Order of two Bloch levels at Γ in a tetragonal lattice with space group P4nc

A particle in the infinite continuum has H = −∇² + V, with

V = 0.6 C₁ + 0.3 C₂ − 0.4 C₃
C₁ = cos x cos z + cos y cos z
C₂ = sin 2z
C₃ = sin 2x sin y − sin x sin 2y

The coordinates are the phases bᵢ·r of the cell's reciprocal basis, so ∇² = ∂x² + ∂y² + 0.75∂z², with energies in units of ħ²b₁²/2m. Reciprocal vectors G = (h, j, l) have integer entries, and |G|² = h² + j² + 0.75l².

At Bloch vector k = (0, 0, 0), sector A is even under (x, y, z) → (−x + π, y + π, z + π), and odd under (x + π, −y + π, z + π). Sector B is even under (−y + π, −x + π, z + π), and odd under (−x + π, y + π, z + π). Bound their lowest levels, E_A and E_B, and Δ = E_B − E_A.

Bounds are rounded outwards (lower ones down, upper ones up), and each term in a sum's upper bound is rounded up. Percentages and bounds on Δ come from the printed numbers.

Term by term V ≥ −(0.6×2 + 0.3×1 + 0.4×2) = −2.3, and subdividing the cell proves V ≥ v = −1.33.

Sector A has symmetrized waves of kinetic energy 1, 1.75, 1.75, …, of which eight are needed.

function | kinetic energy t | mean square
f₁ = sin x | 1 | 1/2
f₂ = cos x sin y | 2 | 1/4
f₃ = sin x cos y cos z | 2.75 | 1/8
f₄ = sin x sin 2z | 4 | 1/4
f₅ = sin 2y | 4 | 1/2
f₆ = sin 2x cos z | 4.75 | 1/4
f₇ = cos 2x sin 2y | 8 | 1/4
f₈ = cos 3x sin y | 10 | 1/4

C₁f₁ = f₃ + (1/2) f₆
C₂f₁ = f₄
C₃f₁ = (1/2) f₂ − (1/2) f₅ + (1/2) f₇ − (1/2) f₈
Vf₁ = −0.2 f₂ + 0.6 f₃ + 0.3 f₄ + 0.2 f₅ + 0.3 f₆ − 0.2 f₇ + 0.2 f₈

So f₁ has energy θ = 1, and squared couplings (after normalization) w₂ = 0.2²/2 = 0.02, w₃ = 0.6²/4 = 0.09, w₄ = 0.3²/2 = 0.045, w₅ = 0.2² = 0.04, w₆ = 0.3²/2 = 0.045, w₇ = 0.2²/2 = 0.02 and w₈ = 0.2²/2 = 0.02. W = V − v is nonnegative with mean 1.33 in f₁, so Cauchy–Schwarz gives W ≥ |Wf₁⟩⟨Wf₁|/⟨f₁, Wf₁⟩ (Aronszajn). This rank-one term lifts the lowest level of −∇² + v from −0.33 to at least E, for any E between that and the next level, 0.42, at which Σ w/(t + v − E) ≤ 1.33²/(E + 0.33) − 1.33. At E = 0.41 the left side is 0.02/0.26 + 0.09/1.01 + 0.085/2.26 + 0.045/3.01 + 0.02/6.26 + 0.02/8.26 ≤ 0.077 + 0.090 + 0.038 + 0.015 + 0.004 + 0.003 = 0.227 and the right is at least 1.06, so E_A ≥ 0.41. V averages 0 in f₃, so f₁ + u f₃ has energy (1 + 0.3 u + 0.6875 u²)/(1 + 0.25 u²), and u = −0.33 gives E_A ≤ 0.96.

Sector B starts at t = 1, 2, 4, …, of which six are needed.

function | t | mean square
g₁ = cos x − cos y | 1 | 1
g₂ = sin x sin y | 2 | 1/4
g₃ = cos x sin 2z − cos y sin 2z | 4 | 1/2
g₄ = cos 2x cos z − cos 2y cos z | 4.75 | 1/2
g₅ = sin 2x sin 2y | 8 | 1/4
g₆ = sin 3x sin y + sin x sin 3y | 10 | 1/2

C₁g₁ = (1/2) g₄
C₂g₁ = g₃
C₃g₁ = g₂ − g₅ + (1/2) g₆
Vg₁ = −0.4 g₂ + 0.3 g₃ + 0.3 g₄ + 0.4 g₅ − 0.2 g₆

Here θ = 1, and w₂ = 0.4²/4 = 0.04, w₃ = 0.3²/2 = 0.045, w₄ = 0.3²/2 = 0.045, w₅ = 0.4²/4 = 0.04 and w₆ = 0.2²/2 = 0.02. Now W has mean 1.33, and E = 0.59 lies between −0.33 and 0.67. The sum is 0.04/0.08 + 0.045/2.08 + 0.045/2.83 + 0.04/6.08 + 0.02/8.08 ≤ 0.500 + 0.022 + 0.016 + 0.007 + 0.003 = 0.548, against 1.33²/0.92 − 1.33 ≥ 0.592, so E_B ≥ 0.59. V averages 0 in g₂, so g₁ + u g₂ has energy (1 − 0.2 u + 0.5 u²)/(1 + 0.25 u²), and u = 0.39 gives E_B ≤ 0.97.

So far −0.37 ≤ Δ ≤ 0.56, which leaves the order open. Now let P project on a sector's n functions of least kinetic energy, listed above or not. Ritz's upper bound ignores the rest. Schur's lower bound keeps the couplings to them, but lowers V to −1.33 among them. Aronszajn's lowers W = V + 1.33 ≥ 0 to WP(PWP)⁻¹PW, and also bounds the second level, which Temple's inequality needs.

sector | n | Ritz (upper) | Schur | Aronszajn | Temple | (upper − best lower)/splitting | time
A | 1 | 1.00 | 0.41 | 0.41 | no bound | 1467% | 4 ms
A | 3 | 1.00 | 0.53 | 0.60 | no bound | 994% | 5 ms
A | 9 | 0.905 | 0.878 | 0.879 | 0.719 | 65% | 5 ms
A | 21 | 0.8915 | 0.8847 | 0.8848 | 0.8058 | 17% | 6 ms
A | 49 | 0.88600 | 0.88583 | 0.88583 | 0.88253 | 0.42% | 12 ms
A | 111 | 0.8858485 | 0.8858471 | 0.8858471 | 0.8857936 | 0.0035% | 31 ms
A | 245 | 0.88584723 | 0.88584722 | 0.88584722 | 0.88584715 | 2.5×10⁻⁵% | 0.1 s
B | 1 | 1.00 | 0.56 | 0.59 | −2.77 | 1019% | 4 ms
B | 4 | 0.948 | 0.918 | 0.919 | 0.838 | 72% | 4 ms
B | 9 | 0.935 | 0.924 | 0.924 | 0.873 | 27% | 5 ms
B | 20 | 0.92623 | 0.92605 | 0.92606 | 0.92454 | 0.42% | 6 ms
B | 44 | 0.926088 | 0.926077 | 0.926077 | 0.925922 | 0.027% | 10 ms
B | 98 | 0.92607809 | 0.92607808 | 0.92607808 | 0.92607789 | 2.5×10⁻⁵% | 22 ms

Hence 0.04023085 ≤ Δ ≤ 0.04023087, and A is lower. Among all the levels at this k (uncertified), E_A is shared by bands 4 and 5 and E_B is band 6.

First-order perturbation theory gives Δ = 0, missing the splitting. Second order gives 1 − 0.02/1 − 0.09/1.75 − 0.085/3 − 0.045/3.75 − 0.02/7 − 0.02/9 ≈ 0.88316 for A, which is provably too low, by about 6.7% of |Δ|. For B it gives 1 − 0.04/1 − 0.045/3 − 0.045/3.75 − 0.04/7 − 0.02/9 ≈ 0.92506, which is provably too low, by about 2.5% of |Δ|.

Against E_B ≈ 0.92608, at n = 9 the Ritz value, 0.93467, is 0.00859 too high and the Schur bound, 0.92403, is 0.00205 too low. The omitted part of the state has mean kinetic energy 8.2 and mean potential 0.02 (uncertified), where the bound assumes −1.33. Giving every omitted function the least of their kinetic energies, 5.75, makes the Schur bound 0.91636, which multiplies its error by 4.7. Using the floor −2.3 instead makes the Schur bound 0.92181, which multiplies its error by 2.1.